Moment hierarchy for the transverse-field Ising antiferromagnet on the breathing kagome lattice, J = (0.5, 1), h = 0.6

Spins 1/2 with Pauli matrices X, Y, Z sit on the infinite breathing kagome lattice. Its 2D cell has three sites (A1 to A3), and A2(1,−1) is A2 shifted by (1,−1) cells. Each cell's six bonds form two symmetry classes:
class 1, J₁ = 0.5: A1–A2, A1–A3, A2–A3 (making triangles)
class 2, J₂ = 1: A1–A2(1,−1), A1–A3(0,−1), A2–A3(−1,0) (making triangles)
H = Σ J ZᵢZⱼ − h Σ Xᵢ counts each bond once, with h = 0.6. Bound the ground-state energy per site, e.

Bounds and proved ranges are rounded outwards (lower ends down, upper ends up), and a tiny safety margin can shift even round values. Gaps and percentages come from the printed numbers.

Let z₁, z₂ be the means of ⟨ZZ⟩ over each class and x that of ⟨X⟩ over the sites. Then e = 0.5 z₁ + z₂ − 0.6 x. A site's X term anticommutes with its half of its bonds, of norm 1.5. Their squares add, so e ≥ −√(0.6² + 1.5²) ≥ −1.6156.

Any state bounds e from above. These repeat a unit along the given cell vectors, perhaps with commuting or disjoint gates on top, so that interval arithmetic can evaluate them on the infinite lattice.
optimized unit | repeated by | e ≤
three unentangled spins | (1,0) (0,1) | −0.78 + 10⁻⁶
three spins with 6 commuting gates exp(−iθSᶻSᶻ), one a bond, in local axes | (1,0) (0,1) | −0.8476
one 15-site cluster | (2,−3) (1,1) | −0.8510
one 15-site cluster joined by four 3-site gates | (2,−3) (1,1) | −0.8699

The matrix ⟨P†Q⟩ over any list of operators is positive semidefinite in every state. A ground state averaged over symmetries keeps its energy, so entries can be equated under translations and 6 point operations, and many vanish or coincide by spin symmetries and time reversal. Optimizing over the remaining entries, or moments, is a semidefinite program, whose dual certificate is verified in interval arithmetic. The list is centred on A1, with 1 included, and reach is the sum of an operator's sites' distances from the centre, in bonds. For example, with A1, A2, A3(0,−1), A3 as sites 0 to 3, the matrix's real part includes
P \ Q | Z₀ | Z₁ | Z₂ | Z₃ | iY₀
Z₀ | 1 | z₁ | z₂ | z₁ | x
Z₁ | z₁ | 1 | ⟨Z₁Z₂⟩ | z₁ | 0
Z₂ | z₂ | ⟨Z₁Z₂⟩ | 1 | ⟨Z₂Z₃⟩ | 0
Z₃ | z₁ | z₁ | ⟨Z₂Z₃⟩ | 1 | 0
iY₀ | x | 0 | 0 | 0 | 1

rung | operators added (how many) | moments | e ≥ | relative gap to −0.8699 | uncertified z₁, z₂, x | seconds
1 | X, Y, Z to reach 1 (15); H's own bond strings to reach 1 (4) | 19 | −0.9612 | 10% | −0.38, −0.39, 0.63 | <0.1
2 | X, Y, Z to reach 2 (39); H's own bond strings to reach 4 (18) | 108 | −0.9338 | 7.3% | −0.32, −0.33, 0.73 | <0.1
3 | other Pauli strings on bonds to reach 2 (48) | 296 | −0.8893 | 2.2% | −0.27, −0.30, 0.76 | 0.1
4 | products of spins two steps apart to reach 2 (108) | 797 | −0.8857 | 1.8% | −0.26, −0.30, 0.76 | 0.6
5 | three-spin products to reach 2 (162) | 980 | −0.8848 | 1.7% | −0.26, −0.30, 0.77 | 2
6 | X, Y, Z to reach 4 (135); other Pauli strings on bonds to reach 4 (144); three-spin products to reach 3 (378) | 6433 | −0.8819 | 1.4% | −0.25, −0.29, 0.77 | 73
Three-spin products live on connected triples.

Starting from rung 5's −0.8848, each group of operators is either dropped or extended by one shell, and the extensions' gains were used to choose rung 6:
operators | e ≥ if dropped | next reach (how many) | moments | e ≥ if extended
X, Y, Z | −0.8849 | 3 (81) | 2022 | −0.8830
H's own bond strings | −0.8849 | 5 (34) | 1468 | −0.8848
other Pauli strings on bonds | −0.8851 | 3 (112) | 1946 | −0.8839
products of spins two steps apart | −0.8851 | 3 (180) | 2165 | −0.8846
three-spin products | −0.8857 | 3 (378) | 2478 | −0.8838
Dropping three-spin products costs most, 0.0009 or 6.0% of that rung's gap. Of the extensions that were run, that of X, Y, Z gains most, 0.0018 or 12% of that rung's gap. Adding other Pauli strings on bonds gained 0.0445 at first, but only 0.0003 of that is lost by dropping them now.

Rung 6 raises the −1.6156 found by hand to −0.8819, with a separate certificate that isn't printed. So −0.8819 ≤ e ≤ −0.8699, which is 0.0899 to 0.1019 below the unentangled state's −0.78. Diagonalizing 12 sites with periods (2,−2) (1,1) gives an uncertified −0.8855, which the lower bound rules out for the infinite lattice. Minimizing and maximizing a mean under rung 5 and e ≤ −0.8699 bounds it too.
symmetry-averaged mean | rung 6, uncertified | best trial state | proved range
z₁ | −0.254 | −0.231 | −0.313 to −0.172
z₂ | −0.295 | −0.285 | −0.326 to −0.245
x | 0.767 | 0.782 | 0.661 to 0.855
ZZ on A1–A2(1,0) (2 steps) | 0.107 | not run | −0.156 to 0.395
ZZ on A1–A1(0,1) (2 steps) | 0.088 | not run | −0.157 to 0.394
ZZ on A1–A1(1,0) (3 steps) | −0.068 | not run | −0.500 to 0.426
ZZ on A1–A2(−1,0) (3 steps) | −0.024 | not run | not run
ZZ on A1–A1(1,1) (4 steps) | 0.010 | not run | not run

At other values of h, rung 5 and a state with commuting gates, its repeating unit and angles chosen afresh for each row, give these bounds, beside the rung's uncertified means:
h | e ≥ | e ≤ | relative gap | z₁ | z₂ | x | ZZ on A1–A2(1,0)
0 | −0.5001 | −0.4999 | 0.040% | −0.33 | −0.33 | 0.00 | 0.11
0.2 | −0.6091 | −0.5843 | 4.2% | −0.32 | −0.33 | 0.60 | 0.15
0.4 | −0.7387 | −0.6989 | 5.7% | −0.29 | −0.32 | 0.69 | 0.13
0.8 | −1.0437 | −1.0172 | 2.6% | −0.23 | −0.27 | 0.82 | 0.09
1 | −1.2120 | −1.1929 | 1.6% | −0.20 | −0.25 | 0.86 | 0.07
1.4 | −1.5675 | −1.5570 | 0.67% | −0.15 | −0.22 | 0.91 | 0.05